Local energies of the spin-1 Heisenberg bond-alternating chain with a staggered field along z

Each cell n ∈ ℤ has spins aₙ and bₙ of length 1 (ħ = 1), and

H = Σₙ [aₙ·bₙ + 1.5 bₙ·aₙ₊₁ + 0.25 aᶻₙ − 0.25 bᶻₙ].

Bound the ground-state energy per cell, e, by Barta's inequality with Jastrow functions.

Bounds are rounded outwards (lower ones down, upper ones and ⟨H⟩ up), but a fraction's decimal after ≈ is rounded to the nearest. Gaps come from the printed bounds.

Turning every aₙ by π about z leaves no positive off-diagonal element. The ground state is then nonnegative, so for any ψ > 0, e is an average of the local energy Hψ/ψ per cell over configurations, and at least its minimum. For spins of length s and z component m, put ψ = φ Π √binomial(2s, s + m). A step from m to m ± 1 then contributes s ∓ m in place of a square root. A pattern lists the sites in the order a₁, b₁, a₂, … and repeats. In patterns, +, 0 and − are m = 1, 0 and −1.

For φ = 1 the local energy is 2.5 on ++, −2.25 on +0, −7 on +−, −2.75 on 0+, −8 on −+ and −5.375 on 0+−+, and a search of all patterns finds nothing lower than −8.

For φ = Πₙ u^(bᶻₙ) v^((aᶻₙ)² + (bᶻₙ)²), lowering aᶻₙ and raising bᶻₙ multiplies φ by u v^(−2aᶻₙ + 2bᶻₙ + 2); lowering bᶻₙ and raising aᶻₙ₊₁, by u⁻¹ v^(−2bᶻₙ + 2aᶻₙ₊₁ + 2) (with the values before the move).

pattern | local energy | at u = 6/5, v = 7/5
++ | 2.5 | 2.5000
+0 | 0.25 − 2.5u | −2.7500
+− | −2 − 5uv⁻² | −5.0612
0+ | −0.25 − 2.5u⁻¹ | −2.3333
00 | −1.25(u⁻¹v² + uv²) | −4.9817
−+ | −3 − 5u⁻¹v⁻² | −5.1259

Each piece of the local energy depends on at most two consecutive spins, so a configuration is a path through overlapping words, and the lowest is a cycle. The table shows a few, including the lowest from a search of them all, the pattern −+, so e ≥ −1507/294 ≈ −5.1259.

For φ = Πₙ u^(bᶻₙ) v^(aᶻₙbᶻₙ) w^(bᶻₙaᶻₙ₊₁), lowering aᶻₙ and raising bᶻₙ multiplies φ by u v^(aᶻₙ − bᶻₙ − 1) w^(−bᶻₙ₋₁ + aᶻₙ₊₁); lowering bᶻₙ and raising aᶻₙ₊₁, by u⁻¹ v^(−aᶻₙ + bᶻₙ₊₁) w^(bᶻₙ − aᶻₙ₊₁ − 1).

pattern | local energy | at u = 11/8, v = 8/11, w = 3/5
++ | 2.5 | 2.5000
+0 | 0.25 − uw − 1.5uv | −2.0750
+− | −2 − 2uvw² − 3uv²w | −4.0291
0+ | −0.25 − u⁻¹w − 1.5u⁻¹v | −1.4798
00 | −0.5(u⁻¹v⁻¹ + uv⁻¹) − 0.75(u⁻¹w⁻¹ + uw⁻¹) | −4.0732
−+ | −3 − 2u⁻¹vw² − 3u⁻¹v²w | −4.0732
++−− | −0.5 − 1.5(u⁻¹v⁻²w + uv⁻²w) | −4.0771
+−−+ | 0.5 − u⁻¹vw⁻² − uvw⁻² | −3.7470

With words of four spins, the search finds no cycle below the pattern ++−−, so e ≥ −4175/1024 ≈ −4.0771.

A matrix-product state of bond dimension 32 gives e ≤ −3.835. Each row below optimizes one factor for every product of z components of its type, but for the conserved total, whose factor affects only ⟨H⟩ and is tuned for that. Distances count places in the order above. The factors printed above were simplified, so a row of the same type can do better. A gap is the distance to −3.835 as a fraction of |e| ≈ 3.835.

products | factors | e ≥ | gap | some lowest patterns | ⟨H⟩ in ψ | time without ⟨H⟩
one site | 3 | −5.066 | 32% | +−, 00, −+ | −2.299 | 0.01 s
pairs, distance ≤ 1 | 5 | −4.058 | 5.8% | +−, 00, −+ | −3.374 | 0.02 s
pairs, distance ≤ 2 | 7 | −4.058 | 5.8% | +−, 00, −+ | −3.274 | 0.03 s
pairs, distance ≤ 3 | 9 | −3.982 | 3.8% | 00, −+, ++−− | −3.473 | 0.1 s
degree ≤ 4, distance ≤ 1 | 11 | −3.987 | 4.0% | +−, 00, −+ | −3.405 | 0.04 s
degree ≤ 4, distance ≤ 2 | 27 | −3.956 | 3.2% | +−, 00, −+ | −3.301 | 0.2 s

So local energies and that state give −3.956 ≤ e ≤ −3.835. The lower bound comes from the optimized factors of the row “degree ≤ 4, distance ≤ 2”, by a separate certificate that is not printed. For comparison, locally translation-invariant density matrices on six spins give e ≥ −3.860 (0.8 s), a gap of 0.025, which is 4.8 times narrower than the 0.121 of local energies. Altogether, with those density matrices, −3.860 ≤ e ≤ −3.835.